The Hartree–Fock weight in the phenothiazine radical cation, from energy moments

The phenothiazine radical cation, C₁₂H₉NS⁺, has the SMILES c1ccc2c(c1)Nc1ccccc1S2 when neutral, whose order numbers its heavy atoms. It is held planar, with these (y, z) in Å and their images under y → −y: C1 (3.64, −0.71), C2 (3.77, 0.70), C3 (2.63, 1.49), C4 (1.35, 0.92), C5 (1.24, −0.50), C6 (2.39, −1.30), N7 (0, −1.10), S14 (0, 1.97). Hydrogens lie on the outer bisectors, with C–H = 1.09 Å and N–H = 1.01 Å. Ĥ is the Coulomb Hamiltonian of 15 π electrons (88 more are frozen) in 10 orbitals: π₁² π₂² π₃² π₄² π₅² π₆² π₇² π₈¹ of Hartree–Fock (ROHF) in 6-31G, and the lowest 2 of the 6 virtual π combinations closest to the STO-3G space. Its rounded integrals define a finite-basis problem, not the continuum one. Energies are in mEh, with totals counted from E(ROHF) = −911.166 Eh. The spin-averaged Fock levels are π₁ −772 (35% on N7), π₂ −673, π₃ −650 (34% on S14), π₄ −584, π₅ −514 (17% each on C6 and C9), π₆ −493 (16% each on C11 and C2), π₇ −464, π₈ −312 (26% on S14), π₉ 24 (16% each on C5 and C8) and π₁₀ 68 (17% each on C12 and C3). Percentages are uncertified weights of orbitals on atoms and, below, of vectors in excitations i → a of the ROHF determinant (only the largest are listed).

ψ is the lowest of 1650 ²B₁ states (in C₂v), with energy E₀. Bound w = |⟨Φ|ψ⟩|², for the ROHF determinant Φ, from its Lanczos coefficients a_k (diagonal) and b_k, which encode its energy moments, and a sharp floor under the second level. Bounds are rounded outwards. Widths are taken from the printed bounds; other table entries, intermediate steps and diagnostics use unrounded values.

As exceptions, (V/D)², the share of the variance and the share of the slack come from the printed numbers.

The second ²B₁ level (94% π₇ → π₈), rounded down, is β = 62. A verified Cholesky factorization of Ĥ − β plus a rank-one term proves that only ψ lies below it (this step needs the whole matrix, and is not timed below). So w is Φ's whole weight below 62. These are the heaviest excitations in ψ, each with the norm V and mean energy D of its part of ĤΦ, and the first-order weight (V/D)² (all uncertified):
excitation | coupling V | energy D | (V/D)² | weight in ψ
π₆ π₇ → π₈ π₉ | 32 | 491 | 0.0042 | 0.0040
π₅ π₆ → π₉ π₁₀ | 56 | 817 | 0.0047 | 0.0039
π₆² → π₉² | 43 | 690 | 0.0039 | 0.0030
π₃ π₆ → π₈ π₉ | 27 | 611 | 0.0020 | 0.0021
π₇² → π₁₀² | 37 | 735 | 0.0025 | 0.0019

Their V² make up 36% of the variance, b₁² = 149.33². With a₁ = 0, Cantelli's inequality gives w ≥ 62²/(62² + 149.33²) ≈ 0.147. Next, a₂ = 949.39, so the Ritz values are 474.695 ∓ √(474.695² + 149.33²) = −22.93 and 972.32. As E₀ is below the first, averaging (Ĥ − 972.32)² in Φ gives w ≤ (149.33² + 972.32²)/995.25² ≈ 0.977 (Gauss). For the other side, the pivots of the Lanczos matrix minus β start from d₁ = −62, with d₂ = 949.39 − 62 + 149.33²/62 = 1247.1. Closing the chain with a* = β + b₂²/d₂ = 62 + 321.70²/1247.1 = 145.0 makes β an eigenvalue, with the levels −48.3, 62 and 1080.6 (Gauss–Radau) and the lowest eigenvector (1, −0.3231, 0.5380). No spectrum with these moments has less weight below β (Chebyshev–Markov–Stieltjes), so w ≥ 1/(1 + 0.3231² + 0.5380²) ≈ 0.717.

Repeating this for 10 steps (28 ms to find a_k and b_k), the lowest levels also enclose E₀ (Lehmann, Ritz). The last column uses the uncertified w = 0.96797:
k | a_k | b_k | d_k | a* | E₀ ≥ | E₀ ≤ | w ≥ | w ≤ | width/(1 − w)
1 | 0 | 149 | −62 | −298 | −359.7 | 0 | 0.147 | 1 | 27
2 | 949 | 322 | 1247 | 145 | −48.3 | −22.9 | 0.717 | 0.977 | 8.1
3 | 1264 | 559 | 1119 | 342 | −29.8 | −24.9 | 0.904 | 0.972 | 2.1
4 | 1587 | 657 | 1245 | 409 | −26.5 | −25.3 | 0.951 | 0.970 | 0.59
5 | 1543 | 716 | 1134 | 514 | −25.76 | −25.43 | 0.9629 | 0.9688 | 0.18
6 | 1626 | 719 | 1112 | 527 | −25.57 | −25.46 | 0.9664 | 0.9685 | 0.066
7 | 1416 | 731 | 890 | 663 | −25.521 | −25.479 | 0.96736 | 0.96832 | 0.030
8 | 1499 | 761 | 836 | 754 | −25.506 | −25.486 | 0.96771 | 0.96822 | 0.016
9 | 1530 | 757 | 776 | 801 | −25.501 | −25.490 | 0.96785 | 0.96815 | 0.0094
10 | 1458 | 703 | 657 | 814 | −25.4980 | −25.4928 | 0.96791 | 0.96809 | 0.0056

At k = 3, 94% of the slack is in the lower bound, whose spectrum puts 0.071 at 62. The true second level has 0.00039, and the heaviest excited levels have 0.00074 at 416 (42% π₆ π₇ → π₈ π₉), 0.0023 at 655 (21% π₆² → π₉²) and 0.00066 at 860 (6.5% π₄ π₅ π₆ → π₈ π₉ π₁₀), uncertified. Lowering β to 18 or −8 would leave w ≥ 0.762 or 0.357. Knowing E₀ = −25.50 would give Eckart's w ≥ 62/87.50 ≈ 0.708, and Gordon's w ≤ 1/(1 + (25.50/149.33)²) ≈ 0.972, and then [0.943, 0.970] at k = 2, [0.9630, 0.9685] at k = 3 and [0.9666, 0.9683] at k = 4.